Glauber dynamics of the Ising ferromagnet in a field on the pyrochlore lattice

Every site of the pyrochlore lattice (each site has 6 neighbours) has a spin + or −. A configuration's weight has a factor 4/3 per bond with equal spins and 3 per +. At rate 1 each site is redrawn given the rest. Bound the generator's least nonzero decay rate Δ, for all large periodic systems whose sides are multiples of 6 cells.

All bounds and ranges are rounded outwards (lower limits down, upper ones up). The percentage width comes from the printed bounds.

Dobrushin's bound. A one-site difference between two coupled copies heals at rate 1. It spreads to a neighbour no faster than its influence, the total variation by which it changes that neighbour's law. So Δ ≥ 1 − Σ influence. Throughout, outside neighbours are treated as independent, even if shared or adjacent, which only adds cases. A site's law, as one neighbour (the partner) changes, with one row for each value of its odds:
other neighbours | odds +:− without the partner | P(+) if the partner is +, − | influence (decimals rounded up)
+++++ | 1024:81 | 4096/4339, 256/283 | 0.0395
++++− | 64:9 | 256/283, 16/19 | 336/5377
+++−− | 4:1 | 16/19, 3/4 | 7/76
++−−− | 9:4 | 3/4, 27/43 | 21/172
+−−−− | 81:64 | 27/43, 243/499 | 0.1410
−−−−− | 729:1024 | 243/499, 2187/6283 | 0.1389
With the largest influences rounded up, 1 − (6·0.141) gives Δ ≥ 0.154.

Pairs. Minus the generator is a sum H of projectors hₓ = 1 − (conditional average over site x), which commute unless adjacent, so H² ≥ H + Σ{h,h′} over bonds. Also {h,h′} ≥ −c(h + h′), with c the two sites' maximal correlation given the rest. The largest distinct values:
their odds without each other | joint weights | c²
81:64, 81:64 | [[6561,3888], [3888,4096]] | 0.01986
So the largest c equals the largest influence, and this gains nothing on Dobrushin.

The coefficient of h may depend on the other sites, which h leaves alone. An exact check shows {h,h′} + ah + a′h′ ≥ 0 with these a, listed by the site's odds without its partner, for partner +, −:
1024:81 → 0.09, −0.02; 64:9 → 0.12, −0.02; 81:64 → 0.28, 0.03; 729:1024 → 0.43, 0.09; 4:1 → 0.15, −0.01; 9:4 → 0.2, 0
Over its bonds, a site's a add up to 6·0.09 = 0.54 amid ++++++; −0.02 + 5·0.12 = 0.58 amid +++++−; −2·0.02 + 4·0.15 = 0.56 amid ++++−−; −3·0.01 + 3·0.2 = 0.57 amid +++−−−; 2·0.28 + 4·0 = 0.56 amid ++−−−−; 5·0.03 + 0.43 = 0.58 amid +−−−−−; 6·0.09 = 0.54 amid −−−−−−. The largest possible sum is 0.58, so Δ ≥ 0.42.

Clusters. A semidefinite program shares the products in H² among the bonds and the connected sets of k sites, so that each set's Σb{h,h′} + Σah is ≥ 0 for every boundary. Then Δ ≥ 1 − Σa, summed over the sets that contain a site.
k | shapes | boundary cases | Δ ≥ (each a constant) | Δ ≥ (each a depends on the neighbours) | unknowns in the latter | seconds
2 | 1 | 21 | 0.154 | 0.462 | 12 | 0.03
3 | 2 | 161 | 0.160 | 0.514 | 57 | 0.3
4 | 3 | 881 | 0.195 | 0.558 | 125 | 9
Without the positive products of non-neighbours, k = 4 gives 0.512.

Upper bound. Δ ≤ ⟨H²⟩/⟨H⟩ for any test function. Take Σεₓuₓ, with u = 1, −1 on +, − and ε of one sign. With dₓ = hₓuₓ, the ratio is 1 + 2Σ_bonds Re(ε*ε′)⟨dd′⟩/Σ_sites |ε|²⟨d²⟩. Each average lies between its extremes over all boundary conditions of a surrounding patch:
patch | ⟨d²⟩ | ⟨dd′⟩ | Δ ≤
10 sites (0.02 s) | 0.268 to 0.536 | −0.0488 to −0.0132 | 0.853
14 sites (0.03 s) | 0.27 to 0.483 | −0.0401 to −0.0134 | 0.834
20 sites (0.7 s) | 0.274 to 0.4 | −0.0315 to −0.0137 | 0.795
Per cell, the last is 1 + (−24·0.0137)/(4·0.4). So 0.558 ≤ Δ ≤ 0.795, a width of 30% of the upper bound.